Replacing an exponential by a rational function for a Yukawa well in three dimensions

(a) A particle in three dimensions has H = −∇² + V with V = 1/r − 60e^(−r)/r (ħ²/2m = 1). E₀ is its lowest energy with angular momentum ℓ = 1. Enclose E₀ using only rational arithmetic for the lower bound.
(b) As in (a), with V = 2/r − 60e^(−r)/r.
(c) As in (a), with V = 4/r − 60e^(−r)/r.

Bounds are rounded outwards (lower ones down, upper ones up). Gaps and percentages come from the rounded numbers as printed.

(a) Writing ψ = rYf(r), with Y a spherical harmonic, makes f a radial function in 5 dimensions, with ∇²f = f″ + 4f′/r and weight r⁴.

For real W(r), integrating ‖f′ + Wf‖² by parts gives H = A†A + U, with A = d/dr + W and U = V + div W − W², where div W = W′ + 4W/r (it is enough to treat f that vanish near r = 0). As A†A ≥ 0, E₀ ≥ inf U, and a number lies under U if the difference can be written with no negative term. Cutting the series of e^r makes the well deeper, so V may be replaced by a rational function under it.

With V ≥ 1/r − 60/(r + r²) and W = 2(32r + 37)/(5(r + 1)),
  div W − W² = −2(2048r³ + 4096r² + 1383r − 740)/(25r(r + 1)²)
  r(r + 1)²(U + 832/5) = 64r³/25 + 153r²/25 − 56r/25 + 1/5 = (r − 1/6)²(64r/25 + 523/75) + r/75 + 17/2700 ≥ 0
so E₀ ≥ −832/5 = −166.4.

With V ≥ 1/r − 60/(r + r² + r³/2) and W = (60r + 59)/(2(r² + 2r + 2)),
  div W − W² = −(3240r³ + 5884r² + 1573r − 944)/(4r(r² + 2r + 2)²)
  (r² + 2r + 2)²(U + 655/4) = 655r⁴/4 + 656r³ + 504r² − 273r + 119/4 = (r − 1/5)²(655r²/4 + 1443r/2 + 14441/20) + 64(r − 163/1600)² + 8151/40000 ≥ 0
so E₀ ≥ −655/4 = −163.75.

Upper bound. With the true V, f = e^(−ar) has ⟨H⟩ = a² + a/2 − 30a(2a/(2a + 1))⁴, least near a = 14.6. For a = 29/2, E₀ ≤ 841/4 + 29/4 − 435(29/30)⁴ < −162.336.

So −163.750 ≤ E₀ ≤ −162.336, a gap of 0.66% of the kinetic energy (213). Numerically (uncertified) E₀ ≈ −162.3493. On the same scale the lower bounds −166.400 and −163.750 miss it by 1.9% and 0.66%, and the upper by 0.0062%.

(b) With V ≥ 2/r − 60/(r + r²) and W = (62r + 73)/(5(r + 1)),
  div W − W² = −4(961r³ + 1953r² + 671r − 365)/(25r(r + 1)²)
  r(r + 1)²(U + 798/5) = 146r³/25 + 218r²/25 − 94r/25 + 2/5 = (r − 1/5)²(146r/25 + 10) + 132r²/125 + 4r/625 ≥ 0
so E₀ ≥ −798/5 = −159.6.

With V ≥ 2/r − 60/(r + r² + r³/2) and W = (86r + 87)/(3(r² + 2r + 2)),
  div W − W² = −(6622r³ + 12378r² + 3423r − 2088)/(9r(r² + 2r + 2)²)
  (r² + 2r + 2)²(U + 2344/15) = 2344r⁴/15 + 9406r³/15 + 23506r²/45 − 1146r/5 + 311/15 = (r − 1/6)²(2344r²/15 + 30562r/45 + 3722/5) + 11r/162 + 1/18 ≥ 0
so E₀ ≥ −2344/15 > −156.2667.

Upper bound. With the true V, f = e^(−ar) has ⟨H⟩ = a² + a − 30a(2a/(2a + 1))⁴, least near a = 14.3. For a = 43/3, E₀ ≤ 1849/9 + 43/3 − 430(86/89)⁴ < −155.1108.

So −156.2667 ≤ E₀ ≤ −155.1108, a gap of 0.56% of the kinetic energy (206). Numerically (uncertified) E₀ ≈ −155.11536. On the same scale the lower bounds −159.6000 and −156.2667 miss it by 2.2% and 0.56%, and the upper by 0.0022%.

(c) With V ≥ 4/r − 60/(r + r²) and W = 13(11r + 13)/(12(r + 1)),
  div W − W² = −13(1573r³ + 3190r² + 1069r − 624)/(144r(r + 1)²)
  r(r + 1)²(U + 1163/8) = 485r³/144 + 487r²/72 − 451r/144 + 1/3 = (r − 1/5)²(485r/144 + 97/12) + (1/36)(r − 3/5)² ≥ 0
so E₀ ≥ −1163/8 = −145.375.

With V ≥ 4/r − 60/(r + r² + r³/2) and W = (71r + 85)/(6(r + 1)),
  div W − W² = −(5041r³ + 10366r² + 3565r − 2040)/(36r(r + 1)²)
  r(r + 1)²(r² + 2r + 2)(U + 1705/12) = 37r⁵/18 + 13r⁴/3 + 1001r³/18 + 389r²/9 − 149r/9 + 4/3 = (37/18)r³(r + 39/37)² + (r − 3/20)²(17758r/333 + 98602/1665) + 713r/66600 + 97/111000 ≥ 0
so E₀ ≥ −1705/12 > −142.084.

Upper bound. With the true V, f = e^(−ar) has ⟨H⟩ = a² + 2a − 30a(2a/(2a + 1))⁴, least near a = 13.8. For a = 55/4, E₀ ≤ 3025/16 + 55/2 − (825/2)(55/57)⁴ < −141.019.

So −142.084 ≤ E₀ ≤ −141.019, a gap of 0.56% of the kinetic energy (191). Numerically (uncertified) E₀ ≈ −141.0305. On the same scale the lower bounds −145.375 and −142.084 miss it by 2.3% and 0.55%, and the upper by 0.0060%.